The transverse-field Ising model on a ring of 5 with one edge capped, at Γ = 4

With Pauli matrices on 6 sites, H = C − Γ Σ Xᵢ and C = Σ J ZᵢZⱼ over 7 bonds:
J = 2 on 1–6, 2–6
J = 1 on 1–2, 3–4, 4–5
J = −1 on 1–5, 2–3
Bound the lowest energy E₀.

Bounds are rounded outwards (lower ones down, upper ones up), and the values g(b) are rounded down before they are summed. Errors come from the printed bounds.

C is least, −7, in 2 configurations, such as {1,2,3,5} down, which frustrates 1–2. So −7 − 6×4 = −31 ≤ E₀ ≤ −24, the energy with every X = 1. Give each site half of its bonds' energy, of size at most ½Σ|J|. Xᵢ anticommutes with that, so E₀ ≥ −3×√(4² + 1²) − 3×√(4² + 2²) ≥ −25.786.

No off-diagonal element is positive, so E₀ ≥ min Hψ/ψ over configurations, for any ψ > 0 (Barta). Take ψ = r^(C/2) with r = 0.89. If flipping site i raises C by 2bᵢ, then Hψ/ψ = Σ g(bᵢ) with g(b) = −b/2 − 4×0.89ᵇ, which is at least −4.51 at b = 4, −4.169 at 2, −4 at 0, −4.05 at −2, −4.376 at −4. The worst configuration at each value of C:
C | configurations | down spins of the worst | Hψ/ψ
−7 | 2 | {1,2,3,5} | g(4) + 5g(2) ≥ −25.355
−3 | 28 | {1,2,3} | g(4) + 2g(2) + 2g(0) + g(−2) ≥ −24.898
1 | 20 | {4} | 3g(2) + 2g(−2) + g(−4) ≥ −24.983
5 | 12 | {3,5} | g(2) + 2g(0) + 3g(−4) ≥ −25.297
9 | 2 | {3,4,5} | 3g(−2) + 3g(−4) ≥ −25.278
So Barta's bound is E₀ ≥ −25.355.

The eigenvector certifies −24.72957 ≤ E₀ ≤ −24.72956. It has mean X ≈ 0.97, and weight ≈ 0.072 on the 2 minima of C. Optimized Barta and Rayleigh bounds, with sizes counted after symmetry, and errors from that upper end relative to the 0.72956 that it gains below −24:
  log ψ ∝ C (1 parameter): −25.331 (82%) and −24.7243 (0.72%)
  a weight per bond (4 parameters): −25.045 (43%) and −24.7273 (0.31%)
  + ZᵢZⱼ at distance 2 (8 parameters): −24.761 (4.3%) and −24.72952 (<0.01%)
  + all ZᵢZⱼ (9 parameters): −24.740 (1.4%) and −24.72956 (<0.01%)
  + any function of each bᵢ (10 parameters): −24.7321 (0.35%) and −24.72956 (<0.01%)
Minimizing ⟨H⟩ subject only to ⟨O†O⟩ ≥ 0 needs no enumeration. It gives −24.743 (1.8%; 31 moments) with O spanned by 1 and single Paulis, −24.743 (1.8%; 52 moments) with bond ZZ too and −24.72958 (<0.01%; 222 moments) with all bond strings.

The two simple lower bounds at other fields, each retuned, with wC shared out among the sites and the rest bounded by C's minimum:
Γ | w | anticommutation ≥ | r | Barta ≥ | E₀ ≤
0.25 | 0.2 | −7.98 | 0.503 | −7.34 | −7.08
1 | 0.8 | −10.91 | 0.704 | −9.73 | −8.56
3 | 1 | −20.31 | 0.8594 | −19.72 | −18.94
10 | 1 | −60.75 | 0.9523 | −60.57 | −60.31